Ising model on the sodalite net, with J₁, J₂, W and h

The infinite sodalite net has sites (2,1,0), (1,2,0), (2,0,1), (0,2,1), (1,0,2), (0,1,2), repeated with periods (2,2,2), (2,−2,2) and (−2,2,2), with metric R² = x² + y² + z². Each site has a spin σ = ±1, and H = Σ J σᵢσⱼ + Σ W σᵢσⱼσₖ − Σ h σᵢ, counting each pair once, with couplings labelled by symmetry class. W acts on every image of the triangle (2,1,0), (1,2,0), (2,0,1) (4 per site).

class | R² | example | pairs per site
1 | 2 | (2,1,0) to (1,2,0) | 2
2 | 4 | (2,−1,0) to (2,1,0) | 1

Bound the ground-state energy per site, E₀, for (J₁, J₂, W, h) = (4, 4, 1, 19), (5, 2, 1, 27) and (4, 3, −1, 1).

With spatial averages M = ⟨σ⟩, C = ⟨σᵢσⱼ⟩ and T = ⟨σᵢσⱼσₖ⟩, the energy per site is E = 2J₁C₁ + J₂C₂ + 4WT − hM. An inequality that holds in every state of a small cluster can be averaged over all the cluster's symmetry images. That makes it a linear constraint on these moments in any configuration, periodic or not. Below, a, b, c, … are the values on a cluster's sites, in order, and brackets give the classes of their pairs. Each step adds a constraint that the last optimum violates, and minimizes E again. The steps were picked from a wider search, with the final certificate known.

For (4, 4, 1, 19), E = −19M + 8C₁ + 4C₂ + 4T. Term by term, E ≥ −35 at the moments (M, C₁, C₂, T) = (1, −1, −1, −1).
On the pair a (2,1,0), b (1,2,0) [in class 1], L₁ = ⟨(1−a)(1−b)⟩ = 1 − 2M + C₁ ≥ 0. It was −2 at the last optimum; now linear programming gives E ≥ −19 at (1, 1, −1, −1).
On (2,−1,0), (2,1,0) [in class 2], L₂ = ⟨(1−a)(1−b)⟩ = 1 − 2M + C₂ ≥ 0. It was −2; now E ≥ −16 at (0, −1, −1, −1).
On the right triangle a (2,−1,0), b (2,1,0), c (2,0,1) [ac, bc in class 1; ab in 2], ⟨(a+b+c)²⟩ = 3 + 4C₁ + 2C₂ ≥ 1, as the sum is odd, so L₃ = 1 + 2C₁ + C₂ ≥ 0. It was −2; now E ≥ −43/3 at (1/3, −1/3, −1/3, −1).
On the square a (2,0,−1), b (2,−1,0), c (2,1,0), d (2,0,1) [ab, ac, bd, cd in 1; ad, bc in 2], ⟨(a+b+c+d−1)²⟩ = 5 − 8M + 8C₁ + 4C₂ ≥ 1, so L₄ = 1 − 2M + 2C₁ + C₂ ≥ 0. It was −2/3; now E ≥ −27/2 at (1/2, 0, 0, −1).
On (2,1,0), (1,2,0), (2,0,1), add these lines, whose means follow the arrows:
  −(b + c) → −2M
  −(ab + ac) → −2C₁
  2abc → 2T
Over 2³ states the least sum is −2, so L₅ = 1 − M − C₁ + T ≥ 0. It was −1/2; now E ≥ −35/3 at (1/3, −1/3, 1/3, −1).
On the tetrahedron a (2,0,−1), b (2,1,0), c (1,2,0), d (2,0,1), add:
  ad → C₂
  abc + bcd → 2T
Over 2⁴ states the least sum is −1, so L₆ = 1 + C₂ + 2T ≥ 0. It was −2/3; now E ≥ −23/2 at (1/2, 0, 0, −1/2).
On a (2,0,−1), b (2,1,0), c (1,2,0), d (3,2,0), e (2,0,1), add:
  −(a + c + d + e) → −4M
  −(ab + bc + bd + be) → −4C₁
  2(ae + cd) → 4C₂
  2(abc + abd + bce + bde) → 8T
Over 2⁵ states the least sum is −4, so L₇ = 1 − M − C₁ + C₂ + 2T ≥ 0. It was −1/2; now E ≥ −21/2 at (1/2, 0, 0, −1/4).
The certificate is E + 21/2 = (13/2)L₁ + (1/4)L₂ + (7/4)L₄ + 2L₇, in which no term is negative. From above, a search of periodic cells suggests σ = −1 only at (1,0,−2), (−1,2,0), (2,3,0), (0,−2,1), (2,0,1), (0,1,2), with periods (4,4,0), (4,0,4), (0,4,4) (24-site cell). Per cell 24 of 48 and 12 of 24 pairs are antiparallel, which matches the optimum, so E₀ = −21/2.
Relative to the ordering energy (a uniformly random configuration’s energy minus this one’s), 21/2, the gap went 233%, 81%, 52%, 37%, 29%, 11%, 9.5%, 0, and dropping one constraint reopens it to 43% (L₁), 4.8% (L₂), 11% (L₄) or 9.5% (L₇). For general couplings the multipliers are (2W + h − 2J₂)/2 on L₁, (2J₂ + h − 4J₁ − 10W)/4 on L₂, (4J₁ + 2J₂ + 2W − h)/4 on L₄ and 2W on L₇. Varying h alone, the proof holds for 18 ≤ h ≤ 26. Below 18 the structure is beaten by σ = −1 only where 3x + z ≡ 1, 7 mod 8 (12-site cell), with moments (1/3, −1/3, 1/3, −2/3). Above 26 it is beaten by σ = −1 only at (3,2,0), (2,0,1), (0,2,1), (0,−1,2), with periods (2,2,2), (4,0,−4), (0,4,−4) (18-site cell), with moments (5/9, 1/9, 1/9, −2/9).

For (5, 2, 1, 27), E = −27M + 10C₁ + 2C₂ + 4T. With L₁ to L₇, E ≥ −73/5 at (3/5, 1/5, 1/5, −1/5).
The certificate is E + 73/5 = (61/5)L₁ + (1/5)L₂ + (2/5)L₅ + (9/5)L₇. Take σ = −1 only at (3,2,0), (2,0,1), (0,2,1), (0,−1,2), with periods (2,2,2), (4,0,−4), (0,4,−4) (18-site cell). Per cell 16 of 36 and 8 of 18 pairs are antiparallel, and the moments are (5/9, 1/9, 1/9, −2/9), so −73/5 ≤ E₀ ≤ −131/9. The gap, (2/5)·(1/9) = 2/45, comes from L₅ = 1/9. The search did not close it.
Relative to the ordering energy, 131/9, the gap is 0.31%, and dropping one constraint widens it to 72% (L₁), 3.1% (L₂), 3.1% (L₅) or 6.5% (L₇). The simpler choice of σ = −1 only where z ≡ 1 mod 2 (6-site cell) has moments (1/3, −1/3, 1, −1), so the certificate's nonzero term is L₂ = 4/3, and it lies (1/5)·(4/3) = 4/15 above the lower bound.

For (4, 3, −1, 1), E = −M + 8C₁ + 3C₂ − 4T. With L₁ to L₇, E ≥ −9 at (0, −1, 1, 1).
On the sites of L₅, add:
  −(b + c) → −2M
  ab + ac → 2C₁
  −2abc → −2T
Over 2³ states the least sum is −2, so L₈ = 1 − M + C₁ − T ≥ 0. It was −1; now E ≥ −8 at (−1, −1, 1, 1).
On the sites of L₁, L₉ = ⟨(1+a)(1+b)⟩ = 1 + 2M + C₁ ≥ 0. It was −2; now E ≥ −22/3 at (−1/3, −1/3, −1/3, 1).
On the sites of L₄, ⟨(a+b+c+d+1)²⟩ = 5 + 8M + 8C₁ + 4C₂ ≥ 1, so L₁₀ = 1 + 2M + 2C₁ + C₂ ≥ 0. It was −2/3; now E ≥ −7 at (0, 0, −1, 1).
On a (2,0,−1), b (2,−1,0), c (2,1,0), d (1,2,0), e (2,0,1), add:
  b − d → 0
  ab + ac + be + cd + ce → 5C₁
  ae + bc → 2C₂
  −(acd + cde) → −2T
Over 2⁵ states the least sum is −3, so L₁₁ = 3 + 5C₁ + 2C₂ − 2T ≥ 0. It was −1; now E ≥ −50/9 at (1/9, 1/9, −7/9, 1).
On a (1,0,−2), b (0,1,−2), c (2,0,−1), d (0,2,−1), e (1,−2,0), f (2,−1,0), g (−2,1,0), k (2,1,0), l (−1,2,0), m (1,2,0), o (0,−2,1), p (−2,0,1), r (2,0,1), s (0,2,1), t (0,−1,2), u (−1,0,2), v (1,0,2), w (0,1,2), add:
  −(c + d + f + l + t + u) − 2(a + b + e + g + k + m + o + p + r + s + v + w) → −30M
  2(cf + ck + dl + dm + fr + kr + ls + ms + tu + tv + uw + vw) + ab + ac + bd + ef + eo + gl + gp + km + ot + pu + rv + sw → 36C₁
  2(cr + ds + fk + lm + tw + uv) → 12C₂
  −(abc + abd + ckm + dkm + efo + eot + frv + glp + gpu + kmr + kms + krv + lsw + msw + rtv + rvw + suw + svw) − 2(acf + ack + bdl + bdm + cef + dgl + efr + gls + otu + otv + ptu + puw) → −42T
Over 2¹⁸ states the least sum is −32, so L₁₂ = 16 − 15M + 18C₁ + 6C₂ − 21T ≥ 0. It was −28/3; now E ≥ −31/6 at (1/18, −2/3, 4/9, 5/18).
The certificate is E + 31/6 = (3/8)L₈ + (11/8)L₁₁ + (1/24)L₁₂. Take σ = +1 only at (0,1,−2), (0,3,−2), (2,0,−1), (−2,1,0), (1,2,0), (3,2,0), (−2,3,0), (2,0,1), (0,1,2), (0,3,2), with periods (0,4,0), (4,0,4), (4,0,−4) (24-site cell). Per cell 40 of 48 and 4 of 24 pairs are antiparallel, and the moments are (−1/6, −2/3, 2/3, 1/2), so E₀ = −31/6.
Relative to the ordering energy, 31/6, the gap went 74%, 55%, 42%, 35%, 7.5%, 0, and dropping one constraint reopens it to 1.4% (L₈), 7.1% (L₁₁) or 7.5% (L₁₂). The simpler choice of σ = −1 only at (1,2,0), (3,2,0), (2,0,1), (0,1,2), (0,3,2), (2,0,3), with periods (4,0,0), (0,4,0), (0,0,4) (12-site cell) has moments (0, −1, 1, 0), so the certificate's nonzero term is L₁₂ = 4, and it lies (1/24)·4 = 1/6 above the lower bound.

The searches whose results were kept took 0.9 s.